A ladder of bounds on the lowest ¹Σg⁺, ³Σu⁺ and ¹Σu⁺ levels of C₃¹⁶⁺ (line, R = 1 bohr)

Two electrons move in the continuum around fixed nuclei: C(1), C(2) and C(3) lie on a line in that order, with spacing R, where R = 1. In atomic units Ĥ = h₁ + h₂ + 1/r₁₂, with h = −∇²/2 − 6/r_C(1) − 6/r_C(2) − 6/r_C(3). Energies omit the nuclear repulsion, 2·36/1 + 36/2 = 90. The point group is D∞h, of whose rotations about the z axis only multiples of 45° are used to sort the states. In each of the sectors ¹Σg⁺ (totally symmetric), ³Σu⁺ (transforming like z) and ¹Σu⁺, the levels are E₀ ≤ E₁ ≤ …, with each multiplet counted once. Enclose E₀.

Bounds are rounded outwards (lower ones and ρ down, upper ones up). Percentage gaps come from the printed numbers.

The simplest bound unites the centres. With the hydrogen-like g_A = −∇²/2 − 18/r_A, h = (1/3)g_C(1) + (1/3)g_C(2) + (1/3)g_C(3), so dropping the repulsion and filling each g's shells gives at least −324 for singlets (1s²) and −202.5 for triplets (1s 2s). The states of h below −7.8 are counted by the eigenvalues above 1 of its Birman–Schwinger kernel. Expanding that in 1950 Sturmians, with a bound on the rest, shows that eigenvalue number 25 is at most 0.973, so there are only 24: 6×σg + 4×σu + 3×πu + 2×πg + δg + δu. Gaussian orbitals |i⟩ approximate those, and πg + 2×πu + 3×σg + 2×σu more allow for correlation. Bounds on their residuals prove h ≥ Σ eᵢ|i⟩⟨i| − 7.8(1 − P), where P projects on all 35. These are the main ones used below, with their radius about the centre of charge, their mean inverse distance from each kind of centre (which shows where they sit) and their e:

orbital | √⟨r²⟩ | ⟨1/r_C(1)⟩ | ⟨1/r_C(2)⟩ | e
1σg | 0.321 | 1.04 | 5.86 | −30.085
1σu | 1.01 | 3.21 | 1.04 | −27.129
2σg | 1.01 | 3.21 | 1.20 | −26.996
2σu | 0.723 | 1.35 | 1.85 | −15.994

¹Σg⁺ has 9·10/2 (σg⊗σg) + 6·7/2 (σu⊗σu) + 5·6/2 (πu⊗πu) + 3·4/2 (πg⊗πg) + 1·2/2 (δg⊗δg) + 1·2/2 (δu⊗δu) = 89 configurations. ³Σu⁺ has 9·6 (σg⊗σu) + 5·3 (πu⊗πg) + 1·1 (δg⊗δu) = 70 configurations. ¹Σu⁺ has 9·6 (σg⊗σu) + 5·3 (πu⊗πg) + 1·1 (δg⊗δu) = 70 configurations. Without repulsion a configuration has its bare energy, the sum of its e. A state with an electron outside P is only known to lie above −30.085 − 7.8 = −37.885, a ceiling on every bound from these orbitals. Bazley's projection restores part of the repulsion: by Cauchy–Schwarz, 1/r₁₂ is at least the operator that is (Q r₁₂ Q)⁻¹ on a set Q of configurations and 0 elsewhere, so that replacement lowers every level.

Alone in Q, a configuration is lifted by 1/⟨r₁₂⟩, which is less than its true ⟨1/r₁₂⟩, while the others stay at their bare energies. The lowest few are:

sector | configuration | bare | ⟨r₁₂⟩ | bare + 1/⟨r₁₂⟩ | ⟨1/r₁₂⟩
¹Σg⁺ | (1σg)² | −30.085 − 30.085 = −60.170 | 0.3941 | −57.63 | 3.61
¹Σg⁺ | 1σg 2σg | −30.085 − 26.996 = −57.081 | 1.006 | −56.09 | 1.24
¹Σg⁺ | (1σu)² | −27.129 − 27.129 = −54.258 | 1.169 | −53.40 | 2.11
¹Σg⁺ | (2σg)² | −26.996 − 26.996 = −53.992 | 1.166 | −53.13 | 2.09
³Σu⁺ | 1σg 1σu | −30.085 − 27.129 = −57.214 | 1.054 | −56.27 | 1.02
³Σu⁺ | 1σu 2σg | −27.129 − 26.996 = −54.125 | 1.947 | −53.61 | 0.533
³Σu⁺ | 1σg 2σu | −30.085 − 15.994 = −46.079 | 0.7513 | −44.75 | 1.59
³Σu⁺ | 2σg 2σu | −26.996 − 15.994 = −42.990 | 1.145 | −42.12 | 1.14
¹Σu⁺ | 1σg 1σu | −30.085 − 27.129 = −57.214 | 1.005 | −56.22 | 1.11
¹Σu⁺ | 1σu 2σg | −27.129 − 26.996 = −54.125 | 0.3889 | −51.55 | 3.66
¹Σu⁺ | 1σg 2σu | −30.085 − 15.994 = −46.079 | 0.6890 | −44.63 | 1.95
¹Σu⁺ | 2σg 2σu | −26.996 − 15.994 = −42.990 | 1.093 | −42.08 | 1.35

With Q made of all configurations of the lowest orbitals (41 s in all), each sector's first two levels are bounded as follows:

orbitals | size of Q in ¹Σg⁺ | E₀ ≥ | E₁ ≥ | size of Q in ³Σu⁺ | E₀ ≥ | E₁ ≥ | size of Q in ¹Σu⁺ | E₀ ≥ | E₁ ≥
1 | 1 | −57.633 | −57.081 | 0 | −57.214 | −54.125 | 0 | −57.214 | −54.125
2 | 2 | −57.631 | −57.081 | 1 | −56.265 | −54.125 | 1 | −56.220 | −54.125
3 | 4 | −57.584 | −55.917 | 2 | −56.256 | −53.603 | 2 | −56.205 | −51.445
4 | 6 | −57.572 | −55.911 | 4 | −56.232 | −53.595 | 4 | −56.178 | −51.403
7 | 10 | −57.478 | −55.854 | 6 | −56.232 | −53.595 | 6 | −56.178 | −51.366
12 | 17 | −57.472 | −55.834 | 10 | −56.230 | −53.593 | 10 | −56.175 | −51.352
18 | 29 | −57.466 | −55.831 | 18 | −56.225 | −53.593 | 18 | −56.168 | −51.275
24 | 42 | −57.437 | −55.823 | 31 | −56.223 | −53.592 | 31 | −56.166 | −51.268
30 | 61 | −57.416 | −55.795 | 48 | −56.217 | −53.591 | 48 | −56.160 | −51.196
35 | 89 | −57.253 | −55.723 | 70 | −56.213 | −53.591 | 70 | −56.155 | −51.005

For a normalized ψ of K symmetrized correlated Gaussians, λ = ⟨Ĥ⟩ is an upper bound and r = (Ĥ − λ)ψ is the residual. If λ < ρ ≤ E₁, then (Ĥ − E₀)(Ĥ − ρ) ≥ 0, which gives Temple's E₀ ≥ λ − ‖r‖²/(ρ − λ). Even with half its kinetic energy, h is certified to stay above −60. So with T the electrons' kinetic energy and any s > 0, Ĥ + c ≥ (T + s)/2 for c = 120 + s/2. Dividing the product by Ĥ + c discounts the residual's short wavelengths, and gives the weighted bound E₀ ≥ λ − μ(ρ + c)/(ρ − λ) for a certified μ ≥ 2⟨r|(T + s)⁻¹|r⟩. Both norms are rounded up far enough to cover the rounding of λ.

¹Σg⁺ has ρ = −55.73, s = 20 and c = 130:

K | λ | ‖r‖² | μ | Temple's bound | weighted bound | seconds
4 | −56.306 | 400 | 0.446 | −750.8 | −113.814 | 0.3
8 | −56.691 | 352 | 0.466 | −423.0 | −92.706 | 0.6
16 | −56.929 | 242 | 0.136 | −258.8 | −65.354 | 1.0
32 | −56.984 | 126 | 0.0259 | −157.5 | −58.518 | 1.9
64 | −56.994 | 50.9 | 0.00231 | −97.3 | −57.130 | 4.2
128 | −56.99572 | 18.1 | 0.000148 | −71.3 | −57.00441 | 15
256 | −56.99576 | 6.30 | 1.74×10⁻⁵ | −61.98 | −56.99679 | 56

In the last row ρ − λ = 1.26576, so the weighted bound subtracts 1.74×10⁻⁵·74.27/1.26576 ≤ 0.00103.

³Σu⁺ has ρ = −53.6, s = 20 and c = 130:

K | λ | ‖r‖² | μ | Temple's bound | weighted bound | seconds
4 | −55.300 | 643 | 1.54 | −433.6 | −124.510 | 0.2
8 | −55.963 | 362 | 0.291 | −209.2 | −65.372 | 0.4
16 | −56.129 | 233 | 0.0922 | −148.3 | −58.915 | 0.8
32 | −56.169 | 103 | 0.0109 | −96.3 | −56.494 | 1.8
64 | −56.1735 | 40.7 | 0.000898 | −72.0 | −56.2002 | 5.0
128 | −56.17387 | 13.1 | 5.93×10⁻⁵ | −61.27 | −56.17564 | 14
256 | −56.173890 | 6.41 | 9.78×10⁻⁶ | −58.67 | −56.174181 | 56

In the last row ρ − λ = 2.573890, so the weighted bound subtracts 9.78×10⁻⁶·76.4/2.573890 ≤ 0.000291.

¹Σu⁺ has ρ = −51.01, s = 20 and c = 130:

K | λ | ‖r‖² | μ | Temple's bound | weighted bound | seconds
4 | −55.294 | 645 | 1.54 | −205.9 | −83.690 | 0.2
8 | −55.951 | 361 | 0.283 | −129.1 | −60.476 | 0.4
16 | −56.083 | 234 | 0.0649 | −102.3 | −57.094 | 0.9
32 | −56.107 | 94.9 | 0.00899 | −74.8 | −56.247 | 2.3
64 | −56.1113 | 37.2 | 0.000784 | −63.41 | −56.1235 | 6.4
128 | −56.111641 | 13.5 | 5.94×10⁻⁵ | −58.76 | −56.112561 | 18
256 | −56.111660 | 6.40 | 1.04×10⁻⁵ | −57.37 | −56.111822 | 60

In the last row ρ − λ = 5.101660, so the weighted bound subtracts 1.04×10⁻⁵·78.99/5.101660 ≤ 0.000162.

Here are the lower bounds together. In brackets is each one's gap to the best upper bound, relative to the ionization energy (the ion's ground energy, from a separate trial function, less this level's upper bound: −30.066 + 56.995 = 26.929 for ¹Σg⁺, −30.066 + 56.173 = 26.107 for ³Σu⁺, −30.066 + 56.111 = 26.045 for ¹Σu⁺).

method | ¹Σg⁺ | ³Σu⁺ | ¹Σu⁺
united centres | −324 (992%) | −202.5 (560%) | −324 (1029%)
bare | −60.170 (12%) | −57.214 (4.0%) | −57.214 (4.2%)
Bazley, one configuration | −57.633 (2.4%) | −56.265 (0.35%) | −56.220 (0.42%)
Bazley, 35 orbitals | −57.253 (0.96%) | −56.213 (0.15%) | −56.155 (0.17%)
Temple | −61.98 (19%) | −58.67 (9.6%) | −57.37 (4.8%)
weighted | −56.99679 (0.0038%) | −56.174181 (0.0011%) | −56.111822 (0.00062%)
E₀ ∈ | [−56.99679, −56.99576] | [−56.174181, −56.173890] | [−56.111822, −56.111660]

³Σu⁺ − ¹Σg⁺ is in [0.821579, 0.822900], and the first row whose bound on ³Σu⁺ proves that order is "Bazley, one configuration". ¹Σu⁺ − ¹Σg⁺ is in [0.883938, 0.885130], and the first row whose bound on ¹Σu⁺ proves that order is "Bazley, one configuration". Adding 90 for the centres puts ¹Σg⁺ above 33.003, at least 69.003 above separated ground-state C⁵⁺ + C⁵⁺ + C⁶⁺ (−18 − 18 = −36). Adding 90 for the centres puts ³Σu⁺ above 33.825, at least 69.825 above separated ground-state C⁵⁺ + C⁵⁺ + C⁶⁺. The lowest triplet is ³Σu⁺, as the same methods give ³Σg⁺ ≥ −56.066, ³Πu ≥ −43.998, ³Πg ≥ −42.088 and at least −39.447 in every other sector. The last trial functions have these means, which are not bounds (Σ runs over the electrons, and equivalent centres are averaged):

state | kinetic energy | r₁₂ | 1/r₁₂ | Σ1/r_C(1) | Σ1/r_C(2)
¹Σg⁺ | 31.403 | 0.670 | 2.371 | 2.906 | 9.317
³Σu⁺ | 35.186 | 1.07 | 1.000 | 4.292 | 6.810
¹Σu⁺ | 35.624 | 1.03 | 1.048 | 4.240 | 6.984